Closed-form bounds for a ring of 14 sites in the Hubbard model

The 14 sites have one orbital each, and the 14 bonds are 1–2–…–14 and 1–14. The Hamiltonian is H = −t Σ hᵢⱼ + U Σ nᵢ↑nᵢ↓, where hᵢⱼ = Σσ (c†ᵢσ cⱼσ + h.c.) hops along a bond. Here t = 1 and U = 2.4, so energies are in units of t.

We bracket E₀, the lowest energy of this finite lattice model with 14 electrons, from the bond graph and its spectrum. Working figures are rounded, while bounds come from interval arithmetic.

Bounds are rounded outwards (lower ones down, upper ones up), and working figures to the nearest. Gaps and percentages come from the printed bounds, and a percentage after “at least” is rounded down.

The graph is bipartite, with the seven sites 1, 3, 5, 7, 9, 11 and 13 on one sublattice and seven on the other, so by Lieb's theorem the ground state has spin 0. Its adjacency matrix A has no zero eigenvalues, and the eigenvalues are ±x, where y = x² solves y⁷ − 14y⁶ + 77y⁵ − 210y⁴ + 294y³ − 196y² + 49y − 4 = 0. So x = 2, 1.8019 (twice), 1.2470 (twice) and 0.4450 (twice). Dropping the repulsion gives E₀ ≥ −2Σx ≥ −17.976.

Langer and Mattis's bound splits H − 8.4 by spin, into two copies of Tσ + 0.6Σsᵢ(nᵢσ − ½), where Tσ is one spin's hopping and sᵢ = 2nᵢ,−σ − 1 = ±1 is conserved. With s the diagonal matrix of those signs, each is at least −½tr√(A² + 0.36 − 0.6(As + sA)). Changing sign on one sublattice reverses only the last term, so by concavity it can be dropped:
E₀ ≥ 8.4 − tr√(A² + 0.36) ≈ 8.4 − 2(2.0881 + 2×1.8992 + 2×1.3838 + 2×0.7470) = −11.8962, and the certified bound is E₀ ≥ −11.897.

Counting closed walks avoids the eigenvalues. From tr A² = 28, Jensen's inequality gives E₀ ≥ 8.4 − 14√(2 + 0.36) ≥ −13.108. The graph has 14 bonds, 14 two-bond paths and 14 three-bond paths, so tr A⁴ = 2×14 + 4×14 = 84 and tr A⁶ = 2×14 + 12×14 + 6×14 = 280. The Gauss rule with these moments of y = x² has nodes at the roots of y² − 4y + 2, 0.5858 and 3.4142, with weights 7.0000 and 7.0000. It can only overestimate √(y + 0.36), whose fourth derivative is negative, so E₀ ≥ −12.007, which recovers 91% of the 1.211 that Jensen lost.

For upper bounds, let the two spins fill the negative levels of −A with opposite staggered potentials ±Δ. At Δ = 0.6, with ω = √(x² + Δ²), each eigenvalue ±x contributes −x²/ω to the hopping energy and Δ/ω to the total staggered moment.

x | eigenvalues | ω | x²/ω | Δ/ω
2.0000 | 2 | 2.0881 | 1.9156 | 0.2873
1.8019 | 4 | 1.8992 | 1.7096 | 0.3159
1.2470 | 4 | 1.3838 | 1.1237 | 0.4336
0.4450 | 4 | 0.7470 | 0.2651 | 0.8032

The hopping energy is −16.2248, and the moment per site is m = 0.48467. Each site's double occupancy is (1 − mᵢ²)/4, and uneven moments only lower the total, so this spin-density wave's repulsion is at most 8.4(1 − m²) ≈ 6.4268, and E₀ ≤ −9.798. A self-consistent unrestricted determinant reaches −9.801.

The free determinant Φ can also be mixed with Σ(nᵢ↑ − ½)(nᵢ↓ − ½)Φ. Φ's bond orders pᵢⱼ = (sign A)ᵢⱼ are 0.642 (1–2) up to symmetry. Before rounding, they have Σp⁴ = 2.429 over all pairs and Σp³ = 3.704 over bonds. By Wick's theorem the new state has norm² v = (14 + 2×2.429)/16 = 1.179, and lies (17.976 + 2×3.704)/(4v) = 5.383 above Φ. This two-state mixture has about −9.576 + 2.6915 − √(2.6915² + 5.76v), and gives E₀ ≤ −10.630.

With the two-state mixture, −11.897 ≤ E₀ ≤ −10.630, a gap of 12% of that state's binding energy from separate sites. A matrix-product state of bond dimension 200 reaches −11.001, so at least 29% of that gap is on the upper side. The ground state is also a trial state at any other U′, with energy E₀ + (U′ − 2.4)D, where D = Σ⟨nᵢ↑nᵢ↓⟩. Langer and Mattis's bound is −14.937 at U′ = 1 and −8.360 at U′ = 5, so (−8.360 + 11.001)/2.6 ≤ D ≤ (−11.001 + 14.937)/1.4. The mean double occupancy D/14 therefore lies between 0.072 and 0.201.